Raising a lower bound with cutting planes, one fixed square at a time: 7 electrons in 5 orbitals of HS···H···H with H1 1.56 Å from S and 1.01 Å from H4

The reacting complex HS···H···H, with H1 1.56 Å from S and 1.01 Å from H4, in a straight line. It lies in the xy plane. We keep 7 electrons in 5 atom-centred combinations of ROHF/6-31G orbitals of the doublet, and freeze the other 12. They are 1 = s(S), 2 = s(H1), 3 = p(S), 4 = s(H4), 5 = pz(S).

Let a_p and b_p remove an up and a down electron from orbital p, and E_pq = a_p†a_q + b_p†b_q. Then H = Σ h_pq E_pq + ½ Σ (pq|rs) (E_pq E_rs − δ_qr E_ps) is defined by these rounded integrals, with h_pq = h_qp and (pq|rs) = (qp|rs) = (rs|pq). Any others are set to zero. That can drop small repulsion integrals, apart from their mean field, which we add to h. With that and the rounding, this H is only a model of the active space. Energies are in millihartree.
h11 = −3036, h22 = −2454, h33 = −2725, h44 = −1833, h55 = −2595, h12 = −90, h13 = −189, h14 = 7, h23 = −253, h24 = −234, h34 = 37
(11|11) = 567, (11|22) = 294, (11|33) = 482, (11|44) = 184, (11|55) = 462, (22|22) = 847, (22|33) = 363, (22|44) = 427, (22|55) = 295, (33|33) = 520, (33|44) = 209, (33|55) = 437, (44|44) = 718, (44|55) = 188, (55|55) = 465
(12|12) = 4, (13|13) = 87, (15|15) = 90, (23|23) = 10, (24|24) = 10, (25|25) = 2, (35|35) = 31
(11|12) = 7, (11|13) = −4, (11|14) = 5, (11|23) = −12, (11|24) = −4, (22|12) = −34, (22|13) = 70, (22|14) = −2, (22|23) = 21, (22|24) = −11, (33|12) = 4, (33|13) = 34, (33|14) = 4, (33|23) = 2, (33|24) = −7, (44|12) = −18, (44|13) = 30, (44|14) = −2, (44|23) = 5, (44|24) = −6, (44|34) = 17, (55|12) = 2, (55|13) = 16, (55|14) = 4, (55|23) = −5, (55|24) = −3
(12|13) = −10, (13|23) = 17, (13|24) = −3, (15|25) = 2, (15|35) = 15, (23|24) = −2

E₀ is the lowest energy of this finite-basis H for 7 electrons with total spin 1/2. ⟨H⟩ is linear in the moments γ_pq = ⟨E_pq⟩ and Γ(pq|rs) = ⟨E_pq E_rs⟩ − δ_qr γ_ps, the spin-free one- and two-electron reduced density matrices (RDMs). As H is real, we can take the state to be real, with γ_pq = γ_qp and Γ(pq|rs) = Γ(rs|pq) = Γ(qp|sr). Minimizing ⟨H⟩ over all values of the moments that meet a chosen set of necessary conditions is a semidefinite program, and gives a lower bound (the variational 2-RDM method, or bootstrap).

Our operators are the excitations E_pq, the triplet excitations M_pq = √6 b_p†a_q, the singlet pairs S_pq = b_q a_p + b_p a_q, the triplet pairs T_pq = √6 a_q a_p, the hole pairs S† and T†, and c_p = √2 a_p and c†. The square roots only clear fractions. Averaging a state over all directions of its spin leaves γ and Γ unchanged, so we always do so, for trial states too. Then γ and Γ determine the averages of our operators' products. Normal ordering gives
⟨S_pq†S_rs⟩ = Γ(pr|qs) + Γ(ps|qr)
For holes, add 2δ_pq w_rs + 2δ_rs w_pq − δ_ps w_rq − δ_rq w_ps to each Γ(pq|rs), where w = δ − γ.

The N-representability conditions that we impose are:
- Sum rules, two for the number of electrons and one for the total spin: Σ γ_pp = 7, Σ_r Γ(pq|rr) = 6γ_pq and Σ Γ(pq|qp) = −12.
- Box bounds: 0 ≤ γ_pp ≤ 2, 0 ≤ Γ(pp|qq) ≤ 4, and any other γ is within ±1 and Γ within ±2.
- ⟨A†A⟩ ≥ 0 for each single operator A above.
- The square O†O has ⟨O†O⟩ ≥ 0 for every real combination O of the operators in a chosen basis, so that their moment matrix ⟨A†B⟩ is positive semidefinite. It has a block for each type of operator, and the constant 1 counts as type E. Complete blocks give the P (S, T), Q (S†, T†) and G (E, M) conditions.

This H is small enough to diagonalize, so we do that first. To make a trial state, we take the main kets of the exact lowest state, and optimize and round their amplitudes. This trial state, which we don't normalize, gives an upper bound. In its kets, pq creates the singlet pair a_p†b_q† + a_q†b_p†, pp creates a_p†b_p†, and a lone p creates a_p†.
ψ = 50|11 33 55 4⟩ − 45|11 22 55 3⟩ − 42|11 24 55 3⟩ − 42|11 44 55 3⟩ + 41|11 23 55 4⟩ + 39|11 22 55 4⟩ + 28|11 33 55 2⟩ − 21|11 44 55 2⟩ − 9|12 44 55 3⟩ + 8|14 22 55 3⟩ − 8|14 33 55 2⟩ + 8|33 44 55 1⟩ − 4|13 22 55 4⟩ − 3|13 44 55 2⟩ + 3|22 44 55 1⟩ − 2|22 33 55 4⟩ + 2|33 44 55 2⟩ − |22 44 55 3⟩
Its energy is U ≈ −11509.455, and its correlation energy, counted from the determinant of its most occupied natural orbitals, is 32. The orbitals hold 1.97, 0.97, 1.08, 0.98 and 2.00 electrons. By the gap we mean U minus the lower bound, and by a gain or loss a rise or fall of the lower bound. We also solve with complete blocks beforehand, and use that bound and E₀ to judge our progress and decide when to stop.

We start with these operators in the basis:
Complete blocks: E, M
The bound is then −11527.66.

Instead of enlarging the basis, we now add cutting planes: single conditions ⟨O†O⟩ ≥ 0, in which O has up to 4 terms with fixed coefficients. The most violated cut on a few operators is the lowest eigenvector of their moment matrix at the minimizer. We also try 1 − θ times that matrix plus θ times the trial state's, which favours an O that nearly annihilates ψ. The eigenvectors are scaled and rounded to integers.

If the square averages to −v at the minimizer and to s in ψ, then moving the minimizer a fraction v/(v + s) of the way to ψ satisfies the cut. So its gain has the ceiling gap × v/(v + s). At each step we search all the operators, in the basis or not, for small sets that give a violated cut, and shortlist up to ten by cheap estimates that use ψ. We make their cuts for θ = 0, 0.5, 0.8 and 0.95, and discard any that the minimizer satisfies. We try the rest by solving again, and keep the best. Those that we show or work through are picked afterwards: the winner, and a random sample that favours cuts from the same set. Choices are made before rounding, and ties or very near ties are broken arbitrarily. Gains, losses and computed bounds follow from the rounded gaps, so a very small gain or loss shows as zero. Moments, matrix entries, weights and other diagnostics are each rounded from unrounded values, so they can disagree in the last digits, or show as zero when small. Numbers are computed in floating point unless they are called proved. Proved bounds are rounded outwards, and the windows between them come from the printed numbers, as do percentages. By the minimizer we mean the optimal moments, taken near their analytic centre if they aren't unique.

The dual solution is a certificate: it writes ⟨H⟩ as the bound plus nonnegative terms, such as weighted squares. A term's slack is its value in ψ, so the slacks add up to the gap and show where the bound, or ψ, falls short. In a tight certificate, an operator's square can therefore have a large weight only if the operator nearly annihilates ψ. A certificate's split into squares isn't unique, so squares that we quote in different places can come from different splits.

Step 1. The gap is 18.20. We try 17 cuts, and show 8.
Slack in each block or other part of the certificate, leaving out any that rounds to zero: E 8.2, M 10.0.
The minimizer has Γ(35|35) = −0.17 (0.00 in ψ; coefficient 31 in ⟨H⟩, counting every term with this moment) and Γ(55|55) = 1.83 (2.00 in ψ). For A = S33†, B = S55† and C = S44†,
⟨A†A⟩ = 4 − 4γ33 + 2Γ(33|33) = 0.31
⟨A†B⟩ = 2Γ(35|35) = −0.343, ⟨B†B⟩ = 4 − 4γ55 + 2Γ(55|55) = 0
⟨A†C⟩ = 2Γ(34|34) = −0.32, ⟨B†C⟩ = 2Γ(45|45) = −0.212, ⟨C†C⟩ = 4 − 4γ44 + 2Γ(44|44) = 0.50
In ψ, these entries are 0.40; 0, 0; −0.12, 0, 0.56.
θ | O | ⟨O†O⟩ | in ψ | ceiling | gain
0 | 2A + 2B + C | −3.1 | 1.7 | 11.8 | 2.55
0.5 | 2B + A + C | −2.1 | 0.72 | 13.6 | 2.37
0.8 | 5B + A + C | −5.4 | 0.72 | 16.1 | 2.60
0.95 | 21B + A + C | −23 | 0.7 | 17.7 | 2.69
0.8 | 5 S11† + S33† | −1.7 | 0.20 | 16.3 | 3.50
0.5 | 2 S55† + S33† − S34† + S44† | −3.3 | 0.20 | 17.2 | 2.76
0.5 | 2 S55† + S33† − S34† | −1.9 | 0.22 | 16.3 | 2.54
0.5 | 2 S55† + S33† | −1.1 | 0.40 | 13.3 | 2.77
We keep the square of 5 S11† + S33†. Since S11† puts an electron into the nearly full s(S), it nearly annihilates ψ, and its square averages to only 0.0018 there.

Step 2. The gap is 14.70. We try 15 cuts, and show 7.
The minimizer has Γ(55|55) = 1.81 (2.00 in ψ) and Γ(35|35) = −0.18 (0.00 in ψ; coefficient 31 in ⟨H⟩). For A = S55† and B = S33†,
⟨A†A⟩ = 4 − 4γ55 + 2Γ(55|55) = 0
⟨A†B⟩ = 2Γ(35|35) = −0.35, ⟨B†B⟩ = 4 − 4γ33 + 2Γ(33|33) = 0.34
In ψ, these entries are 0; 0, 0.40.
θ | O | ⟨O†O⟩ | in ψ | ceiling | gain
0 | 2A + B | −1.1 | 0.40 | 10.8 | 2.72
0.8 | 5A + B | −3.2 | 0.40 | 13.1 | 3.49
0.95 | 16A + B | −11 | 0.4 | 14.2 | 2.76
0.95 | 5 S55† − 4 S34† + 2 S22† | −10 | <0.1 | 14.7 | 2.23
0.95 | 6 S55† − 5 S34† + 3 S33† + 2 S44† | −30 | <0.1 | 14.7 | 2.54
0.5 | 2 S55† + S33† − S34† | −1.9 | 0.22 | 13.2 | 2.55
0 | 3 S55† + 2 S33† + S44† | −4.8 | 1.7 | 10.9 | 2.69
We keep the square of 5 S55† + S33†. Since S55† puts an electron into the nearly full pz(S), it nearly annihilates ψ, and its square averages to about 0 there.

Step 3. The gap is 11.21. We try 14 cuts, and show 5.
Terms with most slack, taking at most one from each block: the square of M24 + 0.79 M32 − 0.77 M33 − 0.44 M22 + … with weight 21 has 2.7; the square of E44 + 0.66 E22 + 0.39 E32 − 1.22 + … with weight 312 has 1.5.
The minimizer has Γ(24|24) = 0.13 (0.19 in ψ; coefficient 10 in ⟨H⟩) and γ44 = 0.994 (0.980 in ψ). For A = S24†, B = S44† and C = S22†,
⟨A†A⟩ = 2 − γ22 − γ44 + Γ(22|44) + Γ(24|42) = 0.95
⟨A†B⟩ = −2γ24 + 2Γ(24|44) = −0.699, ⟨B†B⟩ = 4 − 4γ44 + 2Γ(44|44) = 0.51
⟨A†C⟩ = −2γ24 + 2Γ(22|24) = −0.703, ⟨B†C⟩ = 2Γ(24|24) = 0.257, ⟨C†C⟩ = 4 − 4γ22 + 2Γ(22|22) = 0.81
In ψ, these entries are 0.952; −0.705, 0.564; −0.674, 0.379, 0.87.
θ | O | ⟨O†O⟩ | in ψ | ceiling | gain
0 | 2A + 2B + C | −0.73 | 0.11 | 9.7 | 2.17
0.8 | 3A + 3B + C | −1.3 | 0.05 | 10.8 | 1.81
0 | 4 S24† + 4 S44† + 3 S22† − 2 S34† | −4.6 | 0.58 | 10.0 | 2.57
0.8 | 8 S33† + 5 S23† + 2 S44† | −7.2 | 0.30 | 10.8 | 0.50
0.8 | 7 S44† + 5 S24† + 3 S33† | −11 | 0.5 | 10.7 | 2.23
We keep the square of 4 S24† + 4 S44† + 3 S22† − 2 S34†.

Step 4. The gap is 8.64. We try 15 cuts, and show 7.
The minimizer has Γ(55|55) = 1.92 (2.00 in ψ) and Γ(15|15) = −0.017 (0.000 in ψ; coefficient 90 in ⟨H⟩). For A = S11†, B = S55† and C = S33†,
⟨A†A⟩ = 4 − 4γ11 + 2Γ(11|11) = 0.012
⟨A†B⟩ = 2Γ(15|15) = −0.0345, ⟨B†B⟩ = 4 − 4γ55 + 2Γ(55|55) = 0
⟨A†C⟩ = 2Γ(13|13) = −0.067, ⟨B†C⟩ = 2Γ(35|35) = −0.037, ⟨C†C⟩ = 4 − 4γ33 + 2Γ(33|33) = 0.37
In ψ, these entries are 0.0018; 0, 0; −0.024, 0, 0.396.
θ | O | ⟨O†O⟩ | in ψ | ceiling | gain
0 | 3A + 3B + C | −0.77 | 0.27 | 6.4 | 1.08
0.5 | 5A + 5B + C | −2.1 | 0.20 | 7.9 | 1.11
0.8 | 8B + 7A + C | −4.4 | 0.15 | 8.4 | 1.02
0.95 | 13B + 11A + C | −10 | 0.1 | 8.6 | 0.91
0 | S11† + S55† | −0.057 | 0.0018 | 8.4 | 0.60
0.95 | 8 S13† + S23† | −0.51 | 0.018 | 8.3 | 0.27
0 | S25† + S45† | −0.057 | 0 | 8.6 | 0.66
We keep the square of 5 S11† + 5 S55† + S33†.

Step 5. The gap is 7.53. We try 15 cuts, and show 4.
Slack by part: E 2.2, M 3.8, cuts 1.5.
Terms with most slack: the square of M24 + 0.98 M32 − 0.75 M11 + 0.66 M42 + … with weight 12 has 1.7; the square of E44 − 0.35 E42 + 0.31 E32 − 0.72 + … with weight 296 has 1.2.
The minimizer has Γ(24|55) = 1.304 (1.334 in ψ; coefficient −6 in ⟨H⟩) and Γ(22|55) = 1.920 (1.945 in ψ). For A = S25† and B = S45†,
⟨A†A⟩ = 2 − γ22 − γ55 + Γ(22|55) + Γ(25|52) = 0.003
⟨A†B⟩ = −γ24 + Γ(24|55) + Γ(25|54) = −0.0196, ⟨B†B⟩ = 2 − γ44 − γ55 + Γ(44|55) + Γ(45|54) = 0
In ψ, these entries are 0; 0, 0.
θ | O | ⟨O†O⟩ | in ψ | ceiling | gain
0 | A + B | −0.036 | 0 | 7.5 | 0.34
0.8 | 13 S44 − 9 S24 + 2 S14 + 2 S33 | −5.4 | 0.81 | 6.5 | 0.19
0.8 | 11 S34† − 5 S22† | −1.3 | 0.08 | 7.1 | 0.09
0.95 | 7 S34† − 7 S55† − 4 S33† − 3 S44† | −8.6 | <0.01 | 7.5 | 0.08
We keep the square of S25† + S45†.

Step 6. The gap is 7.19. We try 20 cuts, and show 7.
The minimizer has Γ(24|24) = 0.165 (0.190 in ψ; coefficient 10 in ⟨H⟩) and Γ(44|44) = 0.228 (0.242 in ψ). For A = S44, B = S24 and C = S22,
⟨A†A⟩ = 2Γ(44|44) = 0.456
⟨A†B⟩ = 2Γ(24|44) = 0.6442, ⟨B†B⟩ = Γ(22|44) + Γ(24|42) = 0.936
⟨A†C⟩ = 2Γ(24|24) = 0.3307, ⟨B†C⟩ = 2Γ(22|24) = 0.6414, ⟨C†C⟩ = 2Γ(22|22) = 0.706
In ψ, these entries are 0.4835; 0.6291, 0.9047; 0.3793, 0.6603, 0.76.
θ | O | ⟨O†O⟩ | in ψ | ceiling | gain
0 | 7A − 6B + 2C | −1.4 | 1.2 | 3.9 | 0.19
0.5 | 5B − 5A − 2C | −0.80 | 0.67 | 3.9 | 0.20
0.8 | 6 S11† + 2 S33† + S23† | −0.53 | 0.024 | 6.9 | 0.49
0.95 | 14 S34† − 13 S11† − 9 S33† − 6 S44† | −18 | 0.1 | 7.2 | 0.21
0.8 | 2 S55† − S11† | −0.022 | 0.0018 | 6.6 | 0.12
0 | 2 S34† − S22† | −0.072 | 0.010 | 6.3 | 0.53
0.5 | 8 S34† + 3 S23† − 3 S44† | −2.0 | 0.16 | 6.7 | 0.45
We keep the square of 2 S34† − S22†. To see why S34† and S22† go together, note that S34†|11 22 55 3⟩ = −0.5 S22†|11 33 55 4⟩. These kets have amplitudes −45 and 50 in ψ, so they cancel in S34† − 0.45 S22†. Its square averages to 0.0006 in ψ, against 0.18 for S34† alone.

Step 7. The gap is 6.66. We try 16 cuts, and show 5.
The minimizer has γ33 = 1.093 (1.076 in ψ) and Γ(13|31) = −1.070 (−1.052 in ψ; coefficient 87 in ⟨H⟩). For A = S13† and B = S23†,
⟨A†A⟩ = 2 − γ11 − γ33 + Γ(11|33) + Γ(13|31) = 0.0034
⟨A†B⟩ = −γ12 + Γ(12|33) + Γ(13|32) = −0.107, ⟨B†B⟩ = 2 − γ22 − γ33 + Γ(22|33) + Γ(23|32) = 0.90
In ψ, these entries are 0.0138; −0.10964, 0.889.
θ | O | ⟨O†O⟩ | in ψ | ceiling | gain
0 | 8A + B | −0.59 | 0.018 | 6.5 | 0.45
0 | 6 S44 − 4 S24 + S14 + S33 | −1.4 | 0.19 | 5.9 | 0.23
0.5 | 5 S24 − 5 S44 − 2 S22 | −0.87 | 0.67 | 3.8 | 0.14
0.95 | 6 S13† − S33† | −0.31 | 0.061 | 5.6 | 0.20
0 | 4 S34† − 4 S55† − 3 S33† − 2 S44† | −2.0 | 0.18 | 6.1 | 0.06
We keep the square of 8 S13† + S23†.

Step 8. The gap is 6.21. We try 14 cuts, and show 7.
The minimizer has Γ(44|44) = 0.227 (0.242 in ψ) and Γ(34|34) = −0.083 (−0.059 in ψ; coefficient 0 in ⟨H⟩). For A = S44, B = S24, C = S14 and D = S33,
⟨A†A⟩ = 2Γ(44|44) = 0.4534
⟨A†B⟩ = 2Γ(24|44) = 0.6396, ⟨B†B⟩ = Γ(22|44) + Γ(24|42) = 0.919
⟨A†C⟩ = 2Γ(14|44) = −0.164, ⟨B†C⟩ = Γ(12|44) + Γ(14|42) = −0.037, ⟨C†C⟩ = Γ(11|44) + Γ(14|41) = 0.98
⟨A†D⟩ = 2Γ(34|34) = −0.167, ⟨B†D⟩ = 2Γ(23|43) = −0.011, ⟨C†D⟩ = 2Γ(13|43) = −0.035, ⟨D†D⟩ = 2Γ(33|33) = 0.73
In ψ, these entries are 0.4835; 0.6291, 0.9047; −0.17, −0.036, 0.98; −0.118, −0.007, −0.033, 0.70.
θ | O | ⟨O†O⟩ | in ψ | ceiling | gain
0 | 6A − 4B + C + D | −1.6 | 0.19 | 5.6 | 0.29
0.95 | 13A − 9B + 2C + 2D | −7.5 | 0.81 | 5.6 | 0.29
0.8 | 5 S24 − 5 S44 − 2 S22 | −1.0 | 0.67 | 3.7 | 0.17
0 | 3 S55† − 2 S11† | −0.068 | 0.0072 | 5.6 | 0.11
0 | 6 S34† − 4 S33† − 3 S44† | −1.6 | 0.16 | 5.6 | 0.27
0 | 4 S34† − 4 S55† − 3 S33† − 2 S44† | −2.1 | 0.18 | 5.7 | 0.06
0.5 | 16 S55† + S33† | −0.82 | 0.40 | 4.2 | 0.10
We keep the square of 6 S44 − 4 S24 + S14 + S33.

Step 9. The gap is 5.92. We try 17 cuts, and show 6.
The minimizer has γ34 = 0.003 (0.018 in ψ; coefficient 74 in ⟨H⟩) and γ33 = 1.091 (1.076 in ψ). For A = S34†, B = S23† and C = S44†,
⟨A†A⟩ = 2 − γ33 − γ44 + Γ(33|44) + Γ(34|43) = 0.170
⟨A†B⟩ = −γ24 + Γ(23|34) + Γ(24|33) = −0.330, ⟨B†B⟩ = 2 − γ22 − γ33 + Γ(22|33) + Γ(23|32) = 0.914
⟨A†C⟩ = −2γ34 + 2Γ(34|44) = 0.182, ⟨B†C⟩ = 2Γ(24|34) = 0.036, ⟨C†C⟩ = 4 − 4γ44 + 2Γ(44|44) = 0.52
In ψ, these entries are 0.17878; −0.3256, 0.8894; 0.17332, 0.02318, 0.5638.
θ | O | ⟨O†O⟩ | in ψ | ceiling | gain
0 | 8A + 3B − 3C | −1.4 | 0.16 | 5.3 | 0.18
0.8 | 16A + 6B − 5C | −5.2 | 0.24 | 5.7 | 0.17
0.5 | 2 S55† − S11† | −0.025 | 0.0018 | 5.5 | 0.15
0.95 | 11 S34† − 5 S22† | −0.26 | 0.076 | 4.6 | 0.11
0.95 | 7 S34† − 7 S55† − 4 S33† − 3 S44† | −5.9 | <0.01 | 5.9 | 0.05
0.8 | 38 S55† + S33† | −2.5 | 0.40 | 5.1 | 0.10
We keep the square of 8 S34† + 3 S23† − 3 S44†.

Step 10. The gap is 5.74. We try 15 cuts, and show 5.
The minimizer has Γ(55|55) = 1.976 (2.000 in ψ). For A = S55† and B = S11†,
⟨A†A⟩ = 4 − 4γ55 + 2Γ(55|55) = 0
⟨A†B⟩ = 2Γ(15|15) = 0.00739, ⟨B†B⟩ = 4 − 4γ11 + 2Γ(11|11) = 0.00642
In ψ, these entries are 0; 0, 0.0018.
θ | O | ⟨O†O⟩ | in ψ | ceiling | gain
0 | 2A − B | −0.023 | 0.0018 | 5.3 | 0.15
0.95 | 5A − B | −0.067 | 0.0018 | 5.6 | 0.15
0.5 | 9 S11† + S33† | −0.064 | 0.11 | 2.11 | 0.02
0.8 | 5 S55† + 3 S24† + 3 S44† + S22† | −1.8 | 0.05 | 5.6 | 0.02
0.95 | 11 S34† − 5 S22† | −0.18 | 0.076 | 4.0 | 0.06
We keep the square of 2 S55† − S11†.

Step 11. The gap is 5.59. We try 14 cuts, and show 6.
Slack by part: E 1.7, M 1.9, cuts 2.0.
The minimizer has γ33 = 1.092 (1.076 in ψ) and Γ(13|13) = −0.027 (−0.012 in ψ; coefficient 87 in ⟨H⟩). For A = S11†, B = S33† and C = S23†,
⟨A†A⟩ = 4 − 4γ11 + 2Γ(11|11) = 0.007
⟨A†B⟩ = 2Γ(13|13) = −0.0544, ⟨B†B⟩ = 4 − 4γ33 + 2Γ(33|33) = 0.3683
⟨A†C⟩ = 2Γ(12|13) = 0.0263, ⟨B†C⟩ = −2γ23 + 2Γ(23|33) = −0.579, ⟨C†C⟩ = 2 − γ22 − γ33 + Γ(22|33) + Γ(23|32) = 0.903
In ψ, these entries are 0.00181; −0.024086, 0.3956; 0.03121, −0.57745, 0.8894.
θ | O | ⟨O†O⟩ | in ψ | ceiling | gain
0 | 5A + 5B + 3C | −1.8 | 0.35 | 4.7 | 0.55
0.5 | 6A + 5B + 3C | −2.1 | 0.31 | 4.9 | 0.61
0.8 | 9A + 5B + 3C | −2.9 | 0.24 | 5.2 | 0.67
0.95 | 8A + 2B + C | −0.81 | 0.006 | 5.5 | 0.59
0.95 | 15 S11† + 10 S33† + 6 S23† − S24† | −11 | 0.2 | 5.5 | 0.85
0 | 2 S55† + S13† | −0.046 | 0.014 | 4.3 | 0.11
We keep the square of 15 S11† + 10 S33† + 6 S23† − S24†.

Steps 12 to 19, showing only what we keep:
step | gap | θ | O | ⟨O†O⟩ | in ψ | ceiling | gain
12 | 4.74 | 0.8 | 4 S55† + S13† | −0.11 | 0.014 | 4.2 | 0.13
13 | 4.61 | 0.95 | 9 S34† + 4 S11† − 4 S22† | −1.0 | 0.07 | 4.3 | 0.06
14 | 4.55 | 0 | 2 T15† − 2 T35† + T45† | −0.079 | 0 | 4.6 | 0.07
15 | 4.48 | 0.5 | 8 S33† + 7 S14† + 5 S23† | −1.3 | 0.07 | 4.3 | 0.06
16 | 4.42 | 0 | S35† − S45† | −0.020 | 0 | 4.4 | 0.07
17 | 4.35 | 0.5 | 7 S34† − 4 S33† − 3 S44† | −0.82 | 0.004 | 4.3 | 0.09
18 | 4.26 | 0 | S25† + S35† | −0.018 | 0 | 4.3 | 0.20
19 | 4.06 | 0 | 5 S24† + 5 S44† + 2 S22† | −0.27 | 0.23 | 2.19 | 0.21

With 19 cuts, the bound is −11513.31 and the gap is 3.85. We stop here to keep the program small. These are the cuts' weights in the final certificate, and what each is now worth:
step | gain when added | weight now | loss if removed now
1 | 3.50 | 0 | 0.00
2 | 3.49 | 0 | 0.00
3 | 2.57 | 0 | 0.00
4 | 1.11 | 1.6 | 1.09
5 | 0.34 | 31 | 1.05
6 | 0.53 | 15 | 0.47
7 | 0.45 | 3.1 | 1.02
8 | 0.29 | 0.70 | 0.77
9 | 0.18 | 0.39 | 0.33
10 | 0.15 | 8.3 | 0.18
11 | 0.85 | 0.15 | 0.76
12 | 0.13 | 1.9 | 0.13
13 | 0.06 | 0.18 | 0.12
14 | 0.07 | 4.7 | 0.13
15 | 0.06 | 0.18 | 0.21
16 | 0.07 | 32 | 0.44
17 | 0.09 | 0.25 | 0.11
18 | 0.20 | 25 | 0.22
19 | 0.21 | 1.3 | 0.21
Putting the cuts' terms into the basis instead (20 more operators), so that the solver can choose the coefficients, leaves a gap of 3.15.

Completing every block, which gives all of P, Q and G, would leave a gap of 2.286. Adding the T1 and T2 conditions as well, ⟨O†O + OO†⟩ ≥ 0 for every cubic O, would leave 0.264.

The sum-of-squares certificate for the conditions that we chose, rounded to rational numbers and verified in exact arithmetic, proves E₀ ≥ −11513.31.

With the trial state, we have proved −11513.31 ≤ E₀ ≤ −11509.45, a window of 3.86, or 12% of ψ's correlation energy. Our earlier diagonalization gave E₀ ≈ −11509.67, so the lower bound is off by 3.64 and the upper by 0.22.